A Delsarte–Yudin test of the axes through a cyclic code of length 20 and dimension 8 over GF(2) as a ground state of exp(−r²) on ℝP¹⁹

N = 128 undirected axes in ℝ²⁰ act as classical particles. Two at an angle θ have the distance r = sin θ. The energy E sums exp(−r²) over all 8128 pairs, and E₀ is its minimum. The candidate is the axes through the sequences of length 20 over GF(2) that obey the linear recurrence with characteristic polynomial z⁸ + z⁷ + z⁶ + z⁵ + z³ + z² + z + 1, with each symbol replaced by ±1 and the whole vector normalized.

Bounds are rounded outwards (lower ones down, upper ones up). Unlike other decimals, differences from a bound (also as percentages) use its printed value.

Words that differ in w places have the inner product 1 − (1/10)w. The code is linear, and listing it gives each word's partners as 5 at w = 4, 4 at w = 5, 20 at w = 7, 10 at w = 8, 40 at w = 9, 96 at w = 10, 40 at w = 11, 10 at w = 12, 20 at w = 13, 4 at w = 15, 5 at w = 16, 1 at w = 20. Opposite points share an axis, so the counts at ± each inner product are added and halved.

With t = cos²θ, a pair has f(t) = exp(t − 1). The zonal polynomials of ℝP¹⁹ are P₁ = (20t − 1)/19, P₂ = (176t² − 44t + 1)/133, P₃ = (5824t³ − 3120t² + 360t − 5)/3059, … Decimals are calculated from unrounded values, and then rounded.
t | partners n | f | P₁ | P₂ | P₃
0 | 48 | 0.3678794 | −1/19 | 1/133 | −5/3059
1/100 | 40 | 0.3715767 | −4/95 | 19/4375 | −0.00055776
1/25 | 10 | 0.3828929 | −1/95 | −299/83125 | 0.0015628
9/100 | 20 | 0.4025242 | 4/95 | −137/11875 | 14227/6828125
1/4 | 4 | 0.4723666 | 4/19 | 1/133 | −1/161
9/25 | 5 | 0.5272924 | 31/95 | 4981/83125 | −0.0026242
So E/N = ½ Σ n f = 24.46331. The candidate's structure factors S_k = 1 + Σ n P_k are S₁ = 0, S₂ = 5312/3325, S₃ = 0.91857, so it's a 1-design. Any configuration's S_k are sums of squares, and for h = Σ c_k P_k,
2E/N = 128c₀ − h(1) + Σ n (f − h) + Σ_(k≥1) c_k S_k.
A bound needs h ≤ f and c₁, c₂, … ≥ 0.

With S₁ = 0 the 127 partners have the mean t = 27/635, so Jensen's inequality suggests a tangent nearby. At t = 1/20, f = 0.386741 and f′ = 0.386741, so the tangent is h = 0.386741 + 0.367404 P₁. The slack f − h = (t − 1/20)² f⁽²⁾(ξ)/2 is nonnegative, like every derivative of f. Hence E₀/N ≥ (128c₀ − h(1))/2 ≈ (128 × 0.386741 − 0.754145)/2, and
24.3743 ≤ E₀/N ≤ 24.4634.

These bounds differ by 0.0891, which is 59% of the 0.151 saved over random positions. Of the slack, 12.8% comes from t = 0, 6.9% from t = 1/100, 0.1% from t = 1/25, 3.5% from t = 9/100, 18.6% from t = 1/4 and 58.1% from t = 9/25. The candidate is not a ground state: numerical descent reaches a verified E/N ≤ 24.3815, which is below the candidate's E/N by 0.0818, or 92% of the gap. So 24.3743 ≤ E₀/N ≤ 24.3815.